Ground state of 21 particles with the Riesz repulsion 1/r² on a cone

21 identical classical particles lie on the cone z = 2ρ, ρ ≤ 1 (ρ is the distance from the z axis). Each of the 210 pairs adds v = 1/r², with r the straight-line distance. Enclose the lowest energy E₀ over all configurations.

Bounds are rounded outwards (lower ones down, upper ones up) after allowing for numerical error, which can move even a round value. Gaps come from the printed bounds.

The tangent in r² at r = 1.81 gives v ≥ 0.61048 − 0.093173r² (rounded outwards). All points lie in a ball of squared radius 1.5625, so Σ_pairs r² ≤ 689.0625, and E₀ ≥ 63. A regular 21-gon at ρ = 1 has the distances 0.298, 0.59, 0.868, 1.127, 1.36, 1.564, 1.732, 1.862, 1.95, 1.994. Unrounded, they give v = 11.2544, 2.87751, 1.32799, 0.787825, 0.540383, 0.408991, 0.333333, 0.288508, 0.263024, 0.251404, so E₀ ≤ 386.

The best of 600 numerical descents (point group Cs), with its particles grouped by place on the meridian, and with distances and energies from the unrounded positions:
particles | ρ | z | azimuths φ (°) | nearest r | Σv within
1 | 0 | 0 | – | 0.603 | 0
1 | 0.27 | 0.539 | 295 | 0.59 | 0
2 | 0.367 | 0.734 | 56 174 | 0.59 | 2.548
6 | 0.66 to 0.7 | 1.31 to 1.4 | 54 115 176 236 295 354 | 0.65 to 0.7 | 19.040
11 | 1 | 2 | 0 33 66 99 131 164 198 230 263 295 328 | 0.561 | 55.012
Pairs between rows add 2.754 (1 with 2), 2.973 (1 with 3), 2.633 (1 with 4), 2.200 (1 with 5), 5.750 (2 with 3), 5.417 (2 with 4), 3.482 (2 with 5), 14.005 (3 with 4), 8.333 (3 with 5), 50.816 (4 with 5). The total, verified and rounded up, gives E₀ ≤ 174.97.

Let K(x, x′) = Σ_m K_m(s, s′) cos m(φ − φ′), s being the place on the meridian. If each K_m is a positive semidefinite form in a few functions of s, then Σ_ij K, with i = j included, is a sum of squares. Subtracting it and sharing the one-body terms among the pairs gives E₀ ≥ 210 min [v − 2K(x, x′) + W(x) + W(x′)] with W = −K(x, x)/20. With functions adapted to the trial configuration above, a semidefinite program picks K at sampled positions, and the minimum is then bounded rigorously on small cells that cover all positions. Its dual, the relaxed optimum, is a pair distribution that no configuration need have. The table gives its (uncertified) particle count and mean z in zones cut midway between the rows above. Gaps are relative to 21a|v′(a)| = 133, with a = 0.563 the median nearest distance.
functions for m = 0, 1, … | relaxed optimum | lower bound | gap | seconds
5 2 1 1 | 1.41 at ≈0, 0.24 at 0.56, 2.15 at 0.82, 2.28 at 1.14, 14.92 at 1.99 | 131.6 | 33% | 6.1
6 3 3 2 1 | 1.41 at ≈0, 0.68 at 0.54, 1.61 at 0.8, 3.6 at 1.2, 13.7 at 2 | 154.3 | 16% | 6.8
8 6 4 4 3 2 1 1 | 1.11 at ≈0, 1.7 at 0.58, 1.24 at 0.84, 5.19 at 1.32, 11.76 at 2 | 171.25 | 2.8% | 8.1
11 9 7 6 5 4 4 3 2 1 1 1 | 1 at ≈0, 1.22 at 0.52, 2.07 at 0.79, 5.63 at 1.36, 11.08 at 2 | 174.63 | 0.26% | 14
13 12 11 10 8 8 7 6 5 4 3 3 2 1 1 1 | 1 at ≈0, 1.12 at 0.52, 2.11 at 0.78, 5.7 at 1.36, 11.07 at 2 | 174.71 | 0.20% | 27

A harmonic costs nothing on a thin ring where its own sum vanishes. On the trial's largest row, the unrounded angles give Σ_ij cos m(φ − φ′) = 0.002, 0.0007, 0.002, 2×10⁻⁵, 0.004, 0.01, 0.0002, 0.02, 0.01, 0.19, 120.4, 0.27, 0.04, 0.05 for m = 1 to 14. Of the best kernel's gap of 0.26 (with shares from unrounded values), 22% is the trial's Σ_ij K, led by m = 0 (13%). Passing from sampled positions to whole cells loses 66%, and the rest is pairs above the minimum.

The number n of particles with z < 1 is 4 in the trial and 4.23 in the best kernel's relaxed optimum. Once n is fixed, pairs with two, one or no particles there can have separate minima. For n = 4 a new kernel gives 6 × 0.81323 + 68 × 0.82981 + 136 × 0.83463 ≥ 174.81. One more kernel is made for n = 0 to 3 together and one for n = 5 to 21 together (90 s in all), and each n takes the best bound from any kernel, the earlier ones included:
n | E, at least
0 to 1 | 176.43
2 | 175.84
3 | 175.15
4 | 174.81
5 | 174.93
6 | 175.37
7 to 21 | 175.82
Bounds above 174.97 rule out all but n = 4 and 5 for a ground state. In all, 174.81 ≤ E₀ ≤ 174.97, a gap of 0.12% against the tangent's 84%.